Boundary terms in a cluster bound for the site-dependent Hubbard model on the triangular necklace at n = 11/9

Spin-½ electrons move on an infinite one-dimensional lattice with sites A, B and C in each cell. Each cell's bonds, with the far end's cell offset in brackets, are of three types:
  α (in triangles): A–B, A–C, with t = 1
  β (in triangles): B–C, with t = 1
  γ (backbone): A–A(1), with t = 0.25
Coordination numbers are 4 for A, and 2 for B and C.

  H = −Σ_bonds t T_ij + Σ_sites U d_i,

with T_ij = Σ_σ (c†_iσ c_jσ + h.c.), n_i = n_i↑ + n_i↓ and d_i = n_i↑ n_i↓. Here U = 4 on A; U = −2 on B and C. There are n = 11/9 electrons per site, or 11/3 per cell, and e is the ground-state energy per site.

Take the cluster A0 B0 A1 B1 C1 A2, with sites numbered 1 to 6 in that order. Sites are named by position, so B1 is site B of cell 1. Which equalities between the means of equivalent operators raise its lower bound on e most, starting from equal weights?

Bounds are rounded outwards (lower ones down, upper ones up). Gaps and percentages come from the printed numbers.

Averaging a ground state over the lattice's symmetries keeps its energy and gives equivalent terms equal means. The equivalent sites are B ~ C. So if a cluster operator h has the same total coefficient, for each type of term, as one cell of H − μ Σ n_i, then 3e − (11/3)μ = ⟨h⟩, which is at least the lowest level λ of h over all sectors of particle number and Sᶻ. Each bound has its own best μ, and a cluster's means refer to a mixture of the lowest states of h with the right density. The cluster has the bonds α 12 34 35, β 45, γ 13 36. Equal weights give
  h = −(2/3)(T_12 + T_34 + T_35) − T_45 − 0.125(T_13 + T_36) + (4/3)(d_1 + d_3 + d_6) − (4/3)(d_2 + d_4 + d_5) − μ[(1/3)(n_1 + n_3 + n_6) + (2/3)(n_2 + n_4 + n_5)],
and e ≥ −1.77814 at μ ≈ 0.17. The largest sector has 400 states. Some of the means that should agree are (uncertified)
  d_1 0.020, d_3 0.016, d_6 0.0001;
  d_2 0.740, d_4 0.655, d_5 0.655;
  T_12 1.383, T_34 0.871, T_35 0.871;
  T_13 0.076, T_36 0.453;
  n_1 0.283, n_3 0.289, n_6 0.935;
  n_2 1.720, n_4 1.513, n_5 1.513.

Upper bounds come from trial states. Uncorrelated sites, filled at random so as to minimize just the on-site terms, have energy −11/9. A BCS state (on-site pair amplitudes up to 0.21) gives e ≤ −1.65870. A matrix-product state of bond dimension 16 gives e ≤ −1.66519. A gap is the distance from a lower bound to −1.66519, relative to the energy −11/9 + 1.66519 ≈ 0.44297 gained over the uncorrelated sites.

If operators F and G are equivalent in the lattice, a multiple of F − G may be added to h, and the best one forces ⟨F⟩ = ⟨G⟩. We write X_ij = Σ_σ (c†_iσ c_jσ + h.c.) n_i,−σ and Y_ij = Σ_σ (c†_iσ c_jσ + h.c.)(n_i,−σ − n_j,−σ)². For the five types of operator whose means disagree most, among simple ones on up to three orbitals, imposing just the most violated relation gives
  n_4 n_5 n_6 − n_1 n_4 n_5, with mean 1.506: e ≥ −1.76300;
  n_4 n_6 − n_1 n_5, with mean 0.975: e ≥ −1.76094;
  Y_12 − Y_35, with mean 0.675: e ≥ −1.75504;
  n_6 − n_1, with mean 0.652: e ≥ −1.75899;
  n_4 T_36 − n_2 T_13, with mean 0.621: e ≥ −1.77119.
Each step below makes such trials and keeps the best, reoptimizing all coefficients. An arrow is a translation, and ~ another symmetry.
step | F | G | their sites | ⟨F⟩, ⟨G⟩ before | both after | lower bound | its rise as a share of the starting gap
1 | Y_12 | Y_35 | A0 B0 ~ A1 C1 | 1.380, 0.705 | 1.098 | −1.75504 | 20%
2 | n_6 T_35 | n_1 T_34 | A2 A1 C1 ~ A0 A1 B1 | 1.209, 0.118 | 0.152 | −1.73820 | 15%
3 | Y_35 | Y_34 | A1 C1 ~ A1 B1 | 1.172, 0.493 | 0.740 | −1.73132 | 6.1%
4 | n_2 | n_4 | B0 → B1 | 1.857, 1.468 | 1.750 | −1.69277 | 34%
5 | n_3 n_4 | n_1 n_2 | A1 B1 → A0 B0 | 0.400, 0.194 | 0.394 | −1.69213 | 0.6%
6 | n_4 | n_5 | B1 ~ C1 | 1.724, 1.593 | 1.680 | −1.68774 | 3.9%
7 | n_5 T_12 | n_2 T_35 | C1 A0 B0 ~ B0 A1 C1 | 1.750, 1.589 | 1.642 | −1.68606 | 1.5%
8 | n_1 n_4 | n_2 n_3 | A0 B1 ~ B0 A1 | 0.590, 0.498 | 0.509 | −1.68428 | 1.6%
9 | n_2 n_3 n_4 | n_1 n_2 n_4 | B0 A1 B1 ~ A0 B0 B1 | 0.616, 0.514 | 0.632 | −1.68318 | 1.0%
10 | T_23 | T_56 | B0 A1 ~ C1 A2 | 0.108, −0.008 | 0.060 | −1.68288 | 0.3%
11 | n_4 T_56 | n_5 T_46 | B1 C1 A2 ~ C1 B1 A2 | 0.129, −0.055 | 0.043 | −1.68265 | 0.2%
12 | X_21 | X_43 | B0 A0 → B1 A1 | 0.856, 0.789 | 0.812 | −1.68061 | 1.8%
13 | n_1 T_35 | n_6 T_34 | A0 A1 C1 ~ A2 A1 B1 | 0.301, 0.256 | 0.291 | −1.68039 | 0.2%
14 | n_2 d_3 | n_4 d_6 | B0 A1 → B1 A2 | 0.031, 0.00008 | 0.021 | −1.67444 | 5.3%
15 | n_5 T_36 | n_4 T_13 | C1 A1 A2 ~ B1 A0 A1 | 0.189, 0.150 | 0.153 | −1.67429 | 0.1%

At step 4 the largest mismatch, 0.503 between n_1 n_2 n_5 and n_2 n_3 n_5, would have gained 0.00248, against 0.03855 for the one kept. Steps 1, 2, 3, 5, 7, 8, 9, 10, 11, 12, 13, 14 and 15 bring in operators that h did not contain. Rounded to three decimals, the final certificate, at μ = −0.244, adds to h
  0.192(Y_12 − Y_35) − 0.032(n_6 T_35 − n_1 T_34) + 0.029(Y_35 − Y_34) + 0.614(n_2 − n_4) + 0.113(n_3 n_4 − n_1 n_2) + 0.268(n_4 − n_5) + 0.034(n_5 T_12 − n_2 T_35) + 0.234(n_1 n_4 − n_2 n_3) + 0.105(n_2 n_3 n_4 − n_1 n_2 n_4) + 0.036(T_23 − T_56) + 0.012(n_4 T_56 − n_5 T_46) + 0.166(X_21 − X_43) + 0.041(n_1 T_35 − n_6 T_34) + 0.709(n_2 d_3 − n_4 d_6) + 0.023(n_5 T_36 − n_4 T_13).
With 0, 1, 2, … electrons the lowest levels are about 0.00, −1.66, −3.98, −4.126, −4.127, −4.128, −4.128, −4.130, −4.129, −4.111, −3.22, −1.78, 1.46. The proved minimum gives e ≥ [−4.12962 − 0.244 × 11/3]/3 ≥ −1.67477. A separate certificate, not shown, has less rounded coefficients, and its own minimum over all particle numbers gives −1.67429.

Optimizing the weights of H's terms imposes 11 relations and gives −1.66786. Whole families, with S_i the spin at i, P_ij = c†_i↑ c†_i↓ c_j↓ c_j↑ + h.c., S_ij = ½ c†_i σ c_j + h.c. (σ being the Pauli matrices) and R_kij = c†_k↑ c†_k↓ (c_i↓ c_j↑ + c_j↓ c_i↑) + h.c., add to that:
family | more relations | lower bound | share of that gap closed
+ T_ij | 4 | −1.66679 | 40%
+ X_ij | 19 | −1.66680 | 40%
+ n_k T_ij | 28 | −1.66682 | 39%
+ S_k·S_ij | 28 | −1.66684 | 38%
+ d_k T_ij | 28 | −1.66698 | 33%
+ Y_ij | 7 | −1.66701 | 32%
+ n_k S_i·S_j | 28 | −1.66747 | 15%
+ d_k S_i·S_j | 28 | −1.66755 | 12%
+ R_kij | 28 | −1.66760 | 10%
+ S_i·S_j | 7 | −1.66768 | 6.7%
+ n_i d_j | 19 | −1.66777 | 3.4%
+ P_ij | 7 | −1.66781 | 1.9%
+ n_i n_j | 7 | −1.66782 | 1.5%
+ n_k n_i n_j | 8 | −1.66783 | 1.1%
+ d_i d_j | 7 | −1.66784 | 0.7%
+ the families on up to two orbitals together | 77 | −1.66656 | 49%
The first eight families' largest mismatches at the optimized weights are T_23 0.136 against T_46 0.005; X_23 0.105 against X_46 −0.006; n_4 T_23 0.256 against n_2 T_14 0.031; S_1·S_24 −0.001 against S_3·S_24 −0.026; d_4 T_23 0.125 against d_2 T_14 0.019; Y_23 0.100 against Y_56 −0.006; n_4 S_1·S_2 −0.141 against n_2 S_3·S_4 −0.152; d_4 S_1·S_2 −0.064 against d_2 S_3·S_4 −0.069.
The last row took 8 s from a warm start, and the 15 chosen relations reach 93% of its gain over their starting point.

Result: −1.66656 ≤ e ≤ −1.66519, a gap of 0.31%. The lower bound comes from adding the families on up to two orbitals together, by a separate certificate that is not shown. The best mean-field energy found, −1.65870, is too high by 0.00649 to 0.00786.